An electron in a spherical cavity with a metal wall: local-energy bounds

In effective atomic units, H = −½∇² − 0.5/(1 − r²) acts in the 3D continuum region r < 1, with ψ = 0 at r = 1. The potential is the attraction to the electron's image in the grounded wall. Bound E, the lowest level with ℓ = 1, from both sides. Levels are counted within that sector.

Bounds are rounded outwards (lower ones down, upper ones up). Gaps come from the printed numbers.

Put r = x and write the radial function as r f(x). On 0 < x < 1,
  Hf = [−(x − x³)f″ − (4 − 4x²)f′ − x f]/(2x − 2x³).
The boundary condition is f(1) = 0. If f > 0 inside, E lies between the extremes of the local energy e = Hf/f (Barta). For e to stay finite, f needs f′(0) = 0 and f″(1) = −(7/2)f′(1).

Degree 3 allows:
  f = (1 − x)(5 + 5x − 6x²) = 5 − 11x² + 6x³,
  f′ = −22x + 18x²,
  f″ = −22 + 36x,
  (2x − 2x³)·Hf = 105x − 108x² − 99x³ + 102x⁴,
  e = (105 + 102x)/(10 + 20x − 2x² − 12x³).
Expand both polynomials in x^j(1 − x)^(3 − j):
j | numerator | denominator | ratio
0 | 105 | 10 | 10.50
1 | 417 | 50 | 8.34
2 | 519 | 68 | 7.63
3 | 207 | 16 | 12.94
The denominators are positive, so f has no other zero and e is a weighted mean of the ratios. Rows 2 and 3 prove 7.63 ≤ E ≤ 12.94.

Degree 7 does better:
  f = (1 − x)(61 + 61x − 57x² − 58x³ + 25x⁴ + 22x⁵ − 10x⁶) = 61 − 118x² − x³ + 83x⁴ − 3x⁵ − 32x⁶ + 10x⁷,
  f′ = −236x − 3x² + 332x³ − 15x⁴ − 192x⁵ + 70x⁶,
  f″ = −236 − 6x + 996x² − 60x³ − 960x⁴ + 420x⁵,
  (2x − 2x³)·Hf = 1119x + 18x² − 3386x³ + 103x⁴ + 3969x⁵ − 817x⁶ − 1696x⁷ + 690x⁸,
  e = (1119 + 2256x + 7x² − 2139x³ − 316x⁴ + 690x⁵)/(122 + 244x + 8x² − 230x³ − 66x⁴ + 94x⁵ + 24x⁶ − 20x⁷).
Expand both polynomials in x^j(1 − x)^(7 − j):
j | numerator | denominator | ratio
0 | 1119 | 122 | 9.1721
1 | 10089 | 1098 | 9.1885
2 | 37042 | 4034 | 9.1824
3 | 70901 | 7740 | 9.1603
4 | 75483 | 8244 | 9.1561
5 | 44317 | 4818 | 9.1982
6 | 13280 | 1452 | 9.1460
7 | 1617 | 176 | 9.1875
Rows 6 and 5, rounded outwards, prove 9.1460 ≤ E ≤ 9.1983. Subdivision sharpens that to 9.1694 ≤ E ≤ 9.1875, with e least near x = 0.51.

The next level in the sector is Δ ≈ 19.6 higher. Polynomials fitted to flatten e about a numerical solution's energy, checked exactly, give:
degree | lower | upper | gap/Δ | seconds
5 | 9.05 | 9.29 | 0.012 | 0.007
7 | 9.1677 | 9.1738 | 3.1e-4 | 0.008
9 | 9.170688 | 9.170775 | 4.4e-6 | 0.01
11 | 9.17073106 | 9.17073188 | 4.2e-8 | 0.02

At E ≈ 9.171 the eigenfunction's series begins 1 − 1.93x² + 1.30x⁴, and f/61 begins 1 − 1.93x² − 0.0164x³ + 1.36x⁴ − 0.0492x⁵. The printed f of degree 7 has ⟨r⟩ ≈ 0.5972, against 0.5972 for the eigenfunction (both uncertified). Its bounds are 9.2e-4 Δ apart, while its mean energy is only 2.2e-9 Δ above E (from unrounded values).

Local-energy bounds on the lowest level at four values of ℓ:
ℓ | lower | upper
0 | 4.149 | 4.150
1 | 9.170 | 9.171
2 | 15.561 | 15.562
3 | 23.256 | 23.257
So E lies above the lowest level of ℓ = 0, and below every level of ℓ = 2 and 3.